Frustrated array of π junctions on the maple-leaf lattice: moment bootstrap

On the infinite maple-leaf lattice (the 3.3.3.3.6 tiling, whose bonds form disjoint hexagons, disjoint triangles and dimers), each site has a phase θ and an integer charge n = −i∂/∂θ. A site has 2 hexagon bonds, 2 triangle bonds and 1 dimer bond. With θ_ij = θ_i − θ_j,
H = ½ Σ n_i² + (2/3) Σ_hexagon cos θ_ij + (4/3) Σ_triangle cos θ_ij + 2 Σ_dimer cos θ_ij.
Bound the ground-state energy per site, e.

Bounds and proved ranges are rounded outwards (lower ends down, upper ends up). Gaps come from the rounded bounds.

A first lower bound is an uncertainty relation. Let C + iS = −(2/3) Σ_hexagon exp i(θ − θ_j) − (4/3) Σ_triangle exp i(θ − θ_j) − 2 exp i(θ − θ_dimer) around a site, so that C² + S² ≤ 36. For A = n − i(1/4)S, A†A ≥ 0 reads n² ≥ ¼C − (1/16)S². A site's energy is at least ½n² − ½C ≥ (1/32)C² − (3/8)C − 9/8, so e ≥ −9/4.

Trial states give the upper bounds −0.653 from a mean-field product with |⟨exp iθ⟩| = 0.83 to 0.85; −0.703 from a product of clusters of 4 sites.

The bootstrap works with the moments of a large periodic lattice's ground state, which stays a ground state when averaged over the space group, complex conjugation, the global phase and (θ, n) → (−θ, −n). Let 1 be a neighbour of site 0 across a hexagon bond, 2 be a neighbour across a triangle bond and 3 be a neighbour across a dimer bond, with a prime for another such neighbour, and average over the choices. Products are Weyl-ordered. Then
e = ½⟨n²⟩ + (2/3)⟨cos(θ₀ − θ₁)⟩ + (4/3)⟨cos(θ₀ − θ₂)⟩ + ⟨cos(θ₀ − θ₃)⟩.
Minimizing this under constraints that the ground state obeys gives a lower bound. For any operators O, the matrix ⟨O†O′⟩ is positive (positivity), and ⟨[H, O]⟩ = 0 (stationarity). As no O can lower the energy, the matrix G(O, O′) = ½⟨O†[H, O′] + O′†[H, O]⟩ is positive too (stability). For example,
⟨[H, n₀ exp i(θ₀ − θ₁)]⟩ = 1/3 + (1/3)⟨cos(θ₁ − θ₁′)⟩ + (4/3)⟨cos(θ₁ − θ₂)⟩ + ⟨cos(θ₁ − θ₃)⟩ − ⟨n₀n₁ cos(θ₀ − θ₁)⟩ + ⟨n₀² cos(θ₀ − θ₁)⟩ − (1/3)⟨cos(2θ₀ − 2θ₁)⟩ − (1/3)⟨cos(2θ₀ − θ₁ − θ₁′)⟩ − (4/3)⟨cos(2θ₀ − θ₁ − θ₂)⟩ − ⟨cos(2θ₀ − θ₁ − θ₃)⟩ = 0
⟨[H, n₀ exp i(θ₀ − θ₂)]⟩ = 2/3 + (2/3)⟨cos(θ₁ − θ₂)⟩ + (2/3)⟨cos(θ₂ − θ₂′)⟩ + ⟨cos(θ₂ − θ₃)⟩ − ⟨n₀n₂ cos(θ₀ − θ₂)⟩ + ⟨n₀² cos(θ₀ − θ₂)⟩ − (2/3)⟨cos(2θ₀ − 2θ₂)⟩ − (2/3)⟨cos(2θ₀ − θ₁ − θ₂)⟩ − (2/3)⟨cos(2θ₀ − θ₂ − θ₂′)⟩ − ⟨cos(2θ₀ − θ₂ − θ₃)⟩ = 0
G(n, n) = −(2/3)⟨cos(θ₀ − θ₁)⟩ − (4/3)⟨cos(θ₀ − θ₂)⟩ − ⟨cos(θ₀ − θ₃)⟩
G(exp(iθ), exp(iθ)) = 1/2
G(n exp(iθ), n exp(iθ)) = 1/8 + (3/2)⟨n²⟩ − (2/3)⟨cos(θ₀ − θ₁)⟩ − (4/3)⟨cos(θ₀ − θ₂)⟩ − ⟨cos(θ₀ − θ₃)⟩
G(exp(iθ), n exp(iθ)) = 1/4 + ⟨n²⟩

The first rung is positivity for the operators 1, n₀, and n_j and exp ±iθ_0j for the 5 neighbours j of site 0. Later rungs add stationarity and stability, which grow with the moments in use, and these groups of operators (not counting any that the first rung has):
phases (30 operators): exp iθ within three steps
far (41 operators): n and exp iθ_ij on bonds with an end within one step
two-step (38 operators): exp iθ_ik for two-step paths ijk that contain site 0
doubles (10 operators): exp 2iθ_ij on bonds at site 0
kicks (32 operators): exp iθ_i times 1, n_i, n_j or exp iθ_ij on the same bonds
currents (20 operators): n_i exp ±iθ_ij there
Each dual certificate is checked in interval arithmetic. Its residual is controlled by a priori bounds from ⟨n²⟩ ≤ 6.1, which holds because e is at most the energy of n = 0.

Each row keeps the earlier constraints. Where there was a choice, the first column shows the gap that each candidate would leave, and the best was taken. Gaps to −0.703 are relative to the best trial state's gain over the state n = 0, which is 0.703.
gap if added | added | moments | largest matrix | e ≥ | gap | seconds (other candidates excluded)
– | first rung | 30 | 17 | −1.043 | 48% | 0.02
phases 48%, far 46%, two-step 36%, doubles 48%, kicks 33%, currents 34%, stationarity 48%, stability 48% | kicks | 137 | 32 | −0.937 | 33% | 0.05
phases 30%, far 30%, two-step 29%, doubles 33%, currents 33%, stationarity 33%, stability 33% | two-step | 377 | 55 | −0.904 | 29% | 0.1
phases 27%, far 28%, doubles 28%, currents 24%, stationarity 28%, stability 28% | currents | 425 | 75 | −0.870 | 24% | 0.2
phases 23%, far 23%, doubles 22%, stationarity 23%, stability 23% | doubles | 562 | 85 | −0.861 | 22% | 0.3
phases 22%, far 21%, stationarity 22%, stability 22% | far | 940 | 118 | −0.854 | 21% | 0.9
phases 21%, stationarity 21%, stability 21% | stationarity | 940 | 118 | −0.852 | 21% | 0.7
phases 21%, stability 20% | stability | 2376 | 118 | −0.847 | 20% | 12
– | phases | 3218 | 118 | −0.847 | 20% | 24
The last rung has 418 stationarity equations. Its gap is 24% without currents, 22% without two-step, 21% without far, 21% without doubles, 21% without stationarity, 21% without stability and still 20% without phases or without kicks.

Some optimal moments of the first and last rungs follow. They are uncertified, and quantities at an optimum use their unrounded values. Extremizing a moment on the last rung, with the energy held below the best trial state's, proves a range for it. A dash marks a first-rung moment that isn't in e, or a range that wasn't calculated.
moment | first rung | last rung | proved range
⟨n²⟩ | 0.41 | 0.61 | 0.37 to 0.83
⟨cos(θ₀ − θ₁)⟩ | −0.29 | −0.11 | −0.42 to 0.33
⟨cos(θ₀ − θ₂)⟩ | −0.40 | −0.36 | −0.39 to −0.13
⟨cos(θ₀ − θ₃)⟩ | −0.519 | −0.593 | –
⟨n₀n₁⟩ | – | −0.023 | –
⟨cos(2θ₀ − 2θ₁)⟩ | – | −0.234 | –
At the last optimum, G(exp(iθ), n exp(iθ))² ≤ G(exp(iθ), exp(iθ)) G(n exp(iθ), n exp(iθ)) reads 0.857² ≤ 0.500 × 2.19. In all, −0.847 ≤ e ≤ −0.703. Fitted to the last rung's moments, the operator A ≈ n₀ + 0.28i Σ_hexagon sin θ_0j + 0.61i Σ_triangle sin θ_0j + 0.92i Σ_dimer sin θ_0j + 0.11i Σ_hexagon sin 2θ_0j + 0.097i Σ_triangle sin 2θ_0j + 0.11i Σ_dimer sin 2θ_0j has ⟨A†A⟩ = 0.019 before rounding, against 0.61 for its first term alone, so its square is a nearly tight constraint.

With kicks, two-step, currents, doubles and far added, at other Josephson couplings:
factor | e ≥ | trial state's e | ⟨n²⟩
1/4 | −0.109 | −0.066 | 0.02 to 0.38
1/2 | −0.324 | −0.231 | 0.07 to 0.75
2 | −2.06 | −1.78 | 0.32 to 2.04
4 | −4.68 | −4.16 | 0.50 to 3.30